Stacking of close-packed layers, with J₁, J₂, J₃ and J₅

An infinite stack of close-packed layers has each layer in position A, B or C, unlike the one below. Let σᵢ = +1 if the step to layer i is A→B, B→C or C→A, and −1 otherwise. The energy is the sum over i of w = −J₁σᵢ₋₁σᵢ − J₂σᵢ₋₂σᵢ − J₃σᵢ₋₃σᵢ − J₅σᵢ₋₅σᵢ. Bound the least energy per layer, E₀, over all sequences, for (J₁, J₂, J₃, J₅) = (−6, 2, −1, 3), (3, −1, −1, 1) and (−2, −1, −2, 2).

Call a layer h if its two neighbours have the same position, and c otherwise. Then σ changes sign exactly at the h layers, so the letters fix every term. A sequence is a walk v → v′ on 16 states, the last four symbols, and w(x) is the cost of appending x. For any function u, u(v′) − u(v) telescopes, so E₀ ≥ min [w + u(v′) − u(v)] over all steps. Any cycle's mean cost is an upper bound, and the best u reaches the minimum mean cycle.

For (−6, 2, −1, 3), no step is cheaper than appending h to chhh, so E₀ ≥ −6 − 2 − 1 − 3 = −12. Howard's policy iteration chooses one step p from each state, at first the cheapest. It keeps the best cycle, reroutes the states that miss it, and solves u(v) = w − (cycle mean) + u(v′) along p. The next round takes the steps of least w + u(v′). The table gives each round's p, after rerouting, and its u.

v | w(c) | w(h) | p₁ | u₁ | p₂ | u₂
cccc | 2 | −2 | h | −6 | h | 12/5
ccch | 10 | −10 | h | −10 | h | −12/5
cchc | 6 | −6 | h | −10 | h | −8/5
cchh | 6 | −6 | h | −6 | h | 4/5
chcc | 8 | −8 | h | −6 | h | 12/5
chch | 4 | −4 | h | −10 | h | −12/5
chhc | 0 | 0 | c | 6 | h | −8/5
chhh | 12 | −12 | h | −6 | h | 0
hccc | 8 | −8 | h | −12 | h | −18/5
hcch | 4 | −4 | h | −4 | h | 18/5
hchc | 0 | 0 | c | 0 | h | 22/5
hchh | 12 | −12 | h | −12 | h | −26/5
hhcc | 2 | −2 | h | 0 | c | 26/5
hhch | 10 | −10 | h | −16 | h | −42/5
hhhc | 6 | −6 | h | −16 | h | −38/5
hhhh | 6 | −6 | h | 0 | c | 26/5

Gaps are relative to the full range of the energy per layer, from the minimum to the maximum mean cycle, 64/5.
Round 1: repeating (h) = 2H gives E₀ ≤ −6. The worst step, chhc → hhch, gives E₀ ≥ −16 − 6 = −22, a gap of 125%.
Round 2: repeating (hchhh) = 15R gives E₀ ≤ −34/5. Take u = u₂. Then no excess Δ = w + u(v′) − u(v) + 34/5 is negative:

v | u | Δ(c) | Δ(h)
cccc | 12/5 | 44/5 | 0
ccch | −12/5 | 88/5 | 0
cchc | −8/5 | 84/5 | 0
cchh | 4/5 | 52/5 | 0
chcc | 12/5 | 44/5 | 0
chch | −12/5 | 88/5 | 0
chhc | −8/5 | 68/5 | 0
chhh | 0 | 56/5 | 0
hccc | −18/5 | 104/5 | 0
hcch | 18/5 | 28/5 | 0
hchc | 22/5 | 24/5 | 0
hchh | −26/5 | 112/5 | 0
hhcc | 26/5 | 0 | 16/5
hhch | −42/5 | 148/5 | 0
hhhc | −38/5 | 128/5 | 0
hhhh | 26/5 | 0 | 4/5

Δ vanishes along hhhh → hhhc → hhch → hchh → chhh → hhhh, which repeats (chhhh), the polytype 15R with layers ABCBCBCACACABAB, so E₀ = (3J₁ − J₂ − J₃ − 5J₅)/5 = −34/5. No other cycle ties. A cheapest fault, …(chhhh) h (chhhh)…, pays 4/5 on hhhh → hhhh. Now vary J₂ alone. As E₀ is concave, certificates at the crossings and limits (not shown) prove the whole table.

a ground state | E₀ | range
(ch) = 4H | J₂ | J₂ ≤ −6
(cchch) = 15R | (3J₂ − 12)/5 | −6 ≤ J₂ ≤ −5
(chhhh) = 15R | (−32 − J₂)/5 | −5 ≤ J₂ ≤ 3
(h) = 2H | −4 − J₂ | J₂ ≥ 3

For (3, −1, −1, 1), no step is cheaper than appending c to chch, so E₀ ≥ −3 − 1 − 1 − 1 = −6.

v | w(c) | w(h) | p₁ | u₁ | p₂ | u₂ | p₃ | u₃
cccc | −2 | 2 | c | 0 | h | 18/5 | h | 18/5
ccch | −4 | 4 | c | 2 | c | −6/5 | c | −6/5
cchc | −2 | 2 | c | 4 | h | 0 | h | 0
cchh | −4 | 4 | c | −2 | c | 0 | c | −4/5
chcc | 0 | 0 | c | 4 | h | −2/5 | h | −2/5
chch | −6 | 6 | c | −2 | c | −24/5 | c | −24/5
chhc | −4 | 4 | c | 0 | c | 6/5 | c | 2/5
chhh | −2 | 2 | c | 2 | c | 4 | c | 14/5
hccc | 0 | 0 | c | 2 | h | 8/5 | h | 8/5
hcch | −6 | 6 | c | 0 | c | −16/5 | c | −16/5
hchc | −4 | 4 | c | 2 | c | −8/5 | c | −8/5
hchh | −2 | 2 | c | 0 | c | 2 | c | 6/5
hhcc | −2 | 2 | c | 2 | c | 12/5 | h | 8/5
hhch | −4 | 4 | c | 0 | c | −14/5 | c | −14/5
hhhc | −2 | 2 | c | 2 | c | 16/5 | h | 2
hhhh | −4 | 4 | c | 0 | c | 2 | c | 4/5

Gaps are relative to the full range, 34/5.
Round 1: repeating (c) = 3C gives E₀ ≤ −2. A worst step, cchc → chch, gives E₀ ≥ 2 − 2 − 4 = −4, a gap of 29%.
Round 2: repeating (hcchc) = 15R gives E₀ ≤ −14/5. The worst step, hhhc → hhch, gives E₀ ≥ 2 − 14/5 − 16/5 = −4, a gap of 18%.
Round 3: repeating (hcchc) = 15R gives E₀ ≤ −14/5. Take u = u₃. Then no excess Δ = w + u(v′) − u(v) + 14/5 is negative:

v | u | Δ(c) | Δ(h)
cccc | 18/5 | 4/5 | 0
ccch | −6/5 | 0 | 36/5
cchc | 0 | 2/5 | 0
cchh | −4/5 | 0 | 52/5
chcc | −2/5 | 24/5 | 0
chch | −24/5 | 0 | 74/5
chhc | 2/5 | 0 | 18/5
chhh | 14/5 | 0 | 14/5
hccc | 8/5 | 24/5 | 0
hcch | −16/5 | 0 | 56/5
hchc | −8/5 | 0 | 18/5
hchh | 6/5 | 0 | 32/5
hhcc | 8/5 | 4/5 | 0
hhch | −14/5 | 0 | 54/5
hhhc | 2 | 2/5 | 0
hhhh | 4/5 | 0 | 34/5

Δ vanishes along chch → hchc → chcc → hcch → cchc → chch, which repeats (cchch), the polytype 15R with layers ABCACBCABACABCB, so E₀ = (3J₂ + 3J₃ − J₁ − 5J₅)/5 = −14/5. No other cycle ties. A cheapest fault, …(cchch) cchcchch (cchch)…, pays 2/5 on cchc → chcc. Now vary J₅ alone.

a ground state | E₀ | range
(cccch) = 10H | (5J₅ − 9)/5 | J₅ ≤ −2/5
(cch) = 6H | (−7 − J₅)/3 | −2/5 ≤ J₅ ≤ 4/5
(cchch) = 15R | (−9 − 5J₅)/5 | J₅ ≥ 4/5

For (−2, −1, −2, 2), no step is cheaper than appending h to chcc, so E₀ ≥ −2 − 1 − 2 − 2 = −7.

v | w(c) | w(h) | p₁ | u₁
cccc | 3 | −3 | h | 24/5
ccch | 1 | −1 | c | 22/5
cchc | 3 | −3 | h | 0
cchh | 1 | −1 | c | 38/5
chcc | 7 | −7 | h | −16/5
chch | −3 | 3 | c | −2/5
chhc | −1 | 1 | c | 16/5
chhh | 5 | −5 | h | 34/5
hccc | 7 | −7 | h | 4/5
hcch | −3 | 3 | c | 2/5
hchc | −1 | 1 | c | −4/5
hchh | 5 | −5 | h | 26/5
hhcc | 3 | −3 | h | 4/5
hhch | 1 | −1 | c | 18/5
hhhc | 3 | −3 | h | 4
hhhh | 1 | −1 | c | 42/5

Round 1: repeating (hcchc) = 15R gives E₀ ≤ −17/5. Take u = u₁. Then no excess Δ = w + u(v′) − u(v) + 17/5 is negative:

v | u | Δ(c) | Δ(h)
cccc | 24/5 | 32/5 | 0
ccch | 22/5 | 0 | 28/5
cchc | 0 | 16/5 | 0
cchh | 38/5 | 0 | 8/5
chcc | −16/5 | 72/5 | 0
chch | −2/5 | 0 | 12
chhc | 16/5 | 0 | 24/5
chhh | 34/5 | 28/5 | 0
hccc | 4/5 | 72/5 | 0
hcch | 2/5 | 0 | 68/5
hchc | −4/5 | 0 | 24/5
hchh | 26/5 | 32/5 | 0
hhcc | 4/5 | 32/5 | 0
hhch | 18/5 | 0 | 4
hhhc | 4 | 16/5 | 0
hhhh | 42/5 | 0 | 12/5

Δ vanishes along chch → hchc → chcc → hcch → cchc → chch, which repeats (cchch), the polytype 15R with layers ABCACBCABACABCB, so E₀ = (3J₂ + 3J₃ − J₁ − 5J₅)/5 = −17/5. No other cycle ties. A cheapest fault, …(cchch) cchcchch (cchch)…, pays 16/5 on cchc → chcc. Now vary J₃ alone.

a ground state | E₀ | range
(cch) = 6H | (3J₃ − 1)/3 | J₃ ≤ −14/3
(cchch) = 15R | (3J₃ − 11)/5 | −14/3 ≤ J₃ ≤ −1
(chhhh) = 15R | (−15 − J₃)/5 | −1 ≤ J₃ ≤ 10/3
(chh) = 9R | (−1 − 3J₃)/3 | J₃ ≥ 10/3